Ternary alloy on the stacked triangular lattice: how to share the energy among clusters

The infinite stacked triangular lattice consists of the integer points (x, y, z), with metric R² = x² + xy + y² + 2z². Each site holds an atom X, Y or Z. An X or Y has the energy −μ, and a pair of them has V, labelled by its symmetry class and species. Z has no energy.

class | R² | example | pairs per site
1 | 1 | (0,0,0) to (1,0,0) | 3
2 | 2 | (0,0,0) to (0,0,1) | 1

Bound the ground-state energy per site, E₀, for (V₁_XX, V₁_YY, V₁_XY, V₂_XX, V₂_YY, V₂_XY, μ_X, μ_Y) = (4, 4, 3, −1, 1, −1, 10, 13), (3, 3, −1, 1, 1, 1, 2, 8) and (5, 3, 2, −2, 1, 1, 7, 12).

With θ and P the fractions of sites and of ordered pairs that hold those species, the energy per site is E = 3V₁_XX P₁_XX + 3V₁_YY P₁_YY + 6V₁_XY P₁_XY + V₂_XX P₂_XX + V₂_YY P₂_YY + 2V₂_XY P₂_XY − μ_X θ_X − μ_Y θ_Y. If a cluster's energy ε averages to E over its symmetry images, then E₀ ≥ min ε. Equal shares divide each coefficient by the number of such terms in the cluster. Optimized shares, from a linear program, move weight between terms that are congruent under the lattice's symmetries. Consistent marginals also allow differences of congruent products that are not in H, which average to zero too. Every bound is checked exactly on all states. The clusters need not be nested, and a site's letter also stands for its value.

sites | cluster | terms in θ_X, θ_Y, P₁_XX, P₁_YY, P₁_XY, P₂_XX, P₂_YY, P₂_XY | states up to symmetry
4 | a (0,0,0), b (1,0,0), c (0,0,1), d (1,0,1) | 4, 4, 2, 2, 4, 2, 2, 4 | 27
6 | a (0,0,0), b (1,0,0), c (0,1,0), d (0,0,1), e (1,0,1), f (0,1,1) | 6, 6, 6, 6, 12, 3, 3, 6 | 92
8 | a (0,0,0), b (1,0,0), c (0,1,0), d (1,1,0), e (0,0,1), f (1,0,1), g (0,1,1), k (1,1,1) | 8, 8, 10, 10, 20, 4, 4, 8 | 1053

The 4-site cluster can be checked by hand. The table below lists its states up to symmetry, with their sums of the terms in θ_X, θ_Y, P₁_XX, P₁_YY, P₁_XY, P₂_XX, P₂_YY, P₂_XY, and their energies.
For (4, 4, 3, −1, 1, −1, 10, 13), equal shares for (θ_X, θ_Y, P₁_XX, P₁_YY, P₁_XY, P₂_XX, P₂_YY, P₂_XY) are (−5/2, −13/4, 6, 6, 9/2, −1/2, 1/2, −1/2), which gives ε₁ ≥ −13/2.
For (3, 3, −1, 1, 1, 1, 2, 8), equal shares are (−1/2, −2, 9/2, 9/2, −3/2, 1/2, 1/2, 1/2), which gives ε₂ ≥ −7.
For (5, 3, 2, −2, 1, 1, 7, 12), equal shares are (−7/4, −3, 15/2, 9/2, 3, −1, 1/2, 1/2), which gives ε₃ ≥ −6.

abcd | sums of its terms | 4ε₁ | 2ε₂ | 4ε₃
ZZZZ | 0, 0, 0, 0, 0, 0, 0, 0 | 0 | 0 | 0
ZZZX | 1, 0, 0, 0, 0, 0, 0, 0 | −10 | −1 | −7
ZZZY | 0, 1, 0, 0, 0, 0, 0, 0 | −13 | −4 | −12
ZZXX | 2, 0, 1, 0, 0, 0, 0, 0 | 4 | 7 | 16
ZZXY | 1, 1, 0, 0, 1, 0, 0, 0 | −5 | −8 | −7
ZZYY | 0, 2, 0, 1, 0, 0, 0, 0 | −2 | 1 | −6
ZXZX | 2, 0, 0, 0, 0, 1, 0, 0 | −22 | −1 | −18
ZXZY | 1, 1, 0, 0, 0, 0, 0, 1 | −25 | −4 | −17
ZXXZ | 2, 0, 0, 0, 0, 0, 0, 0 | −20 | −2 | −14
ZXXX | 3, 0, 1, 0, 0, 1, 0, 0 | −8 | 7 | 5
ZXXY | 2, 1, 0, 0, 1, 0, 0, 1 | −17 | −8 | −12
ZXYZ | 1, 1, 0, 0, 0, 0, 0, 0 | −23 | −5 | −19
ZXYX | 2, 1, 0, 0, 1, 1, 0, 0 | −17 | −8 | −18
ZXYY | 1, 2, 0, 1, 0, 0, 0, 1 | −14 | 1 | −11
ZYZY | 0, 2, 0, 0, 0, 0, 1, 0 | −24 | −7 | −22
ZYXX | 2, 1, 1, 0, 0, 0, 0, 1 | −11 | 4 | 6
ZYXY | 1, 2, 0, 0, 1, 0, 1, 0 | −16 | −11 | −17
ZYYZ | 0, 2, 0, 0, 0, 0, 0, 0 | −26 | −8 | −24
ZYYX | 1, 2, 0, 0, 1, 0, 0, 1 | −20 | −11 | −17
ZYYY | 0, 3, 0, 1, 0, 0, 1, 0 | −13 | −2 | −16
XXXX | 4, 0, 2, 0, 0, 2, 0, 0 | 4 | 16 | 24
XXXY | 3, 1, 1, 0, 1, 1, 0, 1 | −5 | 1 | 7
XXYY | 2, 2, 1, 1, 0, 0, 0, 2 | −2 | 10 | 14
XYXY | 2, 2, 0, 0, 2, 1, 1, 0 | −10 | −14 | −16
XYYX | 2, 2, 0, 0, 2, 0, 0, 2 | −14 | −14 | −10
XYYY | 1, 3, 0, 1, 1, 0, 1, 1 | −7 | −5 | −9
YYYY | 0, 4, 0, 2, 0, 0, 2, 0 | 0 | 4 | −8

For (4, 4, 3, −1, 1, −1, 10, 13), take species Y where 2x − 2y + 3z ≡ 0, 1 mod 6; species X for 3, 4; otherwise species Z (6-site cell). Its moments (θ_X, θ_Y, P₁_XX, P₁_YY, P₁_XY, P₂_XX, P₂_YY, P₂_XY) are (1/3, 1/3, 0, 0, 1/6, 0, 0, 1/3), so E₀ ≤ −16/3. The table gives a lowest state of each cluster under equal shares, and its lower bounds. Gaps, in brackets, are relative to the ordering energy (a uniformly random configuration’s energy minus this one’s), −29/9 + 16/3 = 19/9. Consistent marginals gain nothing over optimized shares on these clusters. An entry “same” repeats the bound to its left.

sites | lowest state | equal | optimized
4 | ZYYZ | −13/2 (55%) | same
6 | ZXYZYX | −16/3 | same
8 | XZZXYZZY | −25/4 (43%) | −16/3

So E₀ = −16/3. On 8 sites equal shares pick XZZXYZZY, which, averaged over the cluster's symmetries, gives ⟨bʸfˣ⟩ = 0 but ⟨aʸeˣ⟩ = 1/2 (aˣ is 1 if a holds X, and otherwise 0), although these are congruent.

For (3, 3, −1, 1, 1, 1, 2, 8), take species Y where x − y − z ≡ 0 mod 3; species X for 1; otherwise species Z (3-site cell). Its moments are (1/3, 1/3, 0, 0, 1/6, 0, 0, 1/6), so E₀ ≤ −4. Gaps, in brackets, are relative to the ordering energy, −14/9 + 4 = 22/9. Consistent marginals gain nothing over optimized shares on these clusters.

sites | lowest state | equal | optimized
4 | XYXY | −7 (123%) | same
6 | ZXYXZY | −4 | same
8 | YZXYYXZY | −26/5 (49%) | −4

So E₀ = −4. On 8 sites equal shares pick YZXYYXZY, which gives ⟨bʸ⟩ = 0 but ⟨aʸ⟩ = 1.

For (5, 3, 2, −2, 1, 1, 7, 12), take species Y where 2x − 2y + 3z ≡ 0, 1 mod 6; species X for 2, 5; otherwise species Z (6-site cell). Its moments are (1/3, 1/3, 0, 0, 1/6, 1/3, 0, 0), so E₀ ≤ −5. Gaps, in brackets, are relative to the ordering energy, −20/9 + 5 = 25/9. Consistent marginals gain nothing over optimized shares on these clusters.

sites | lowest state | equal | optimized
4 | ZYYZ | −6 (36%) | same
6 | ZXYYXZ | −5 | same
8 | YZZYYZZY | −11/2 (18%) | −5

So E₀ = −5.

The linear programs for the two largest clusters took 0.04 s on 6 sites and 0.5 s on 8 sites.